A ground-state bootstrap for the XYZ chain in a field

Each site n ∈ ℤ has a spin ½, with Pauli matrices Xₙ, Yₙ, Zₙ, and

H = Σₙ [XₙXₙ₊₁ + 0.5 YₙYₙ₊₁ + 1.5 ZₙZₙ₊₁ − 0.75 Zₙ].

Without a trial state, bound ⟨YₙYₙ₊₁⟩ and the energy per site, e, in every translation-invariant ground state.

Bounds are rounded outwards (lower ones down, upper ones up). Widths and percentages come from the printed bounds.

A ground state is stationary and no local operator A can lower its energy, so ⟨[H, A]⟩ = 0 and ⟨A†[H, A]⟩ ≥ 0. Here

[H, Xₙ] = 2i(−0.75Yₙ − 0.5Yₙ₋₁Zₙ + 1.5Zₙ₋₁Yₙ + 1.5YₙZₙ₊₁ − 0.5ZₙYₙ₊₁),
[H, Yₙ] = 2i(0.75Xₙ + Xₙ₋₁Zₙ − 1.5Zₙ₋₁Xₙ − 1.5XₙZₙ₊₁ + ZₙXₙ₊₁),
[H, Zₙ] = 2i(−Xₙ₋₁Yₙ + 0.5Yₙ₋₁Xₙ + 0.5XₙYₙ₊₁ − YₙXₙ₊₁).

A semidefinite program over locally translation-invariant density matrices on three spins gives only ⟨YₙYₙ₊₁⟩ ≥ −1. Each line adds one equation, or the real part of one inequality, rescaled and with its strings translated to the origin. It was picked for its gain and brevity, from up to 12 violated ones tried at that step. Its value at the previous optimum and the program's new bound follow. Any last steps that gained almost nothing are left out.
- A = Y₁ − 2Y₂ + 2iX₁Z₂: ⟨39Z₁ − 96X₁X₂ + 48Y₁Y₂ − 124Z₁Z₂ − 32X₁X₃ − 24Z₁Z₃⟩ ≥ 56 (was −48.00), and now ⟨YₙYₙ₊₁⟩ ≥ −0.873.
- A = X₁Y₂: ⟨2Z₁ + 3X₁X₂ − 3Y₁Y₂ − 6X₁X₂Z₃ + 4X₁Z₂X₃ − 2Y₁Z₂Y₃ + 6Z₁Y₂Y₃⟩ = 0 (was 2.12), and now ⟨YₙYₙ₊₁⟩ ≥ −0.868.
- A = Y₁ − 2Y₂ − 2iZ₁X₂: ⟨51Z₁ − 96X₁X₂ + 40Y₁Y₂ − 124Z₁Z₂ − 16X₁X₃ − 48Z₁Z₃⟩ ≥ 64 (was 60.32), and now ⟨YₙYₙ₊₁⟩ ≥ −0.863.

Starting afresh from ⟨YₙYₙ₊₁⟩ ≤ 1:
- A = Z₁ − 2Z₂ − 2iX₁Y₂: ⟨6Z₁ − 20X₁X₂ − 13Y₁Y₂ − 4Z₁Z₂ − 8X₁X₃ − 2Y₁Y₃⟩ ≥ 10 (was −15.00), and now ⟨YₙYₙ₊₁⟩ ≤ 0.183.
- A = X₁ − X₂ + iZ₁Y₂: ⟨15Z₁ + 8X₁X₂ − 24Y₁Y₂ − 40Z₁Z₂ − 4Y₁Y₃ − 12Z₁Z₃⟩ ≥ 16 (was −13.72), and now ⟨YₙYₙ₊₁⟩ ≤ 0.065.
- A = X₁X₂ + Y₁Y₂ + 2Z₁Z₂: ⟨10X₁X₂ + 5Y₁Y₂ + 6Z₁Z₂ − 8X₁X₃ − 4Y₁Y₃ − 6Z₁Z₃⟩ ≤ 0 (was 6.48), and now ⟨YₙYₙ₊₁⟩ ≤ 0.029.
- A = 2Z₂ + iX₁Y₂ − iY₁X₂: ⟨13X₁X₂ + 8Y₁Y₂ + 4X₁X₃ + 2Y₁Y₃ − 6Z₁Z₃⟩ ≤ −6 (was −4.32), and now ⟨YₙYₙ₊₁⟩ ≤ −0.0008.

Starting afresh from e ≤ 2.291:
- A = X₁X₂ + iY₁X₂ − Y₁Y₂: ⟨27Z₁ − 8X₁X₂ − 4Y₁Y₂ − 24Z₁Z₂ − 12Z₁Z₃ + 4X₁X₂Z₃ + 2Z₁Y₂Y₃ + 12Z₁Z₂Z₃⟩ ≥ 6 (was −74.39), and now e ≤ 0.708.
- A = 2Y₂ − 2iX₁Z₂ + Z₁Y₂: ⟨9Z₁ + 78X₁X₂ − 22Y₁Y₂ + 96Z₁Z₂ + 32X₁X₃ − 8X₁Z₂X₃ − 12Y₁Y₂Z₃ − 4Y₁Z₂Y₃ + 4Z₁X₂X₃ + 24Z₁Z₂Z₃⟩ ≤ −32 (was 131.18), and now e ≤ 0.208.
- A = 2Z₁ − iX₁Y₂ + iY₁X₂: ⟨13X₁X₂ + 8Y₁Y₂ + 4X₁X₃ + 2Y₁Y₃ − 6Z₁Z₃⟩ ≤ −6 (was 7.89), and now e ≤ −0.160.

The state may be averaged over complex conjugation and over the Pauli strings that commute with H, which settles many equations. With the remaining ones that fit the window (for single strings A within it), and the inequalities of all A on k adjacent spins, the bounds are as follows. Widths are those of e, relative to the estimate |e| ≈ 1.86094 from the trial state below.

spins | k | equations | ⟨YₙYₙ₊₁⟩ | e | width / |e| | time
3 | 2 | 2 | −0.774 to −0.171 | −2.077 to −1.091 | 53% | 0.08 s
4 | 3 | 10 | −0.572 to −0.328 | −2.057 to −1.502 | 30% | 0.3 s
5 | 3 | 44 | −0.536 to −0.372 | −1.936 to −1.563 | 20% | 0.6 s
6 | 3 | 184 | −0.519 to −0.376 | −1.936 to −1.605 | 18% | 8 s

A matrix-product state of bond dimension 32 has ⟨YₙYₙ₊₁⟩ = −0.4479 and proves e ≤ −1.86094. On six spins:

conditions | ⟨YₙYₙ₊₁⟩
equations only | −0.633 to 0.779
equations, k = 1 | −0.633 to 0.451
equations, k = 2 | −0.559 to −0.231
equations, k = 3 | −0.519 to −0.376
e ≤ −1.86094 only | −0.646 to −0.309
equations, k = 3, e ≤ −1.86094 | −0.516 to −0.399

The interval from commutators, of width 0.143, is 2.4 times narrower than the one from the trial energy, of width 0.337. On six spins positivity alone gives e ≥ −1.936, and commutators add nothing to these digits. Without a trial state, the best bounds are −0.519 ≤ ⟨YₙYₙ₊₁⟩ ≤ −0.376 and −1.936 ≤ e ≤ −1.605. They come from the first table's row for six spins. The programs' certificates are not printed.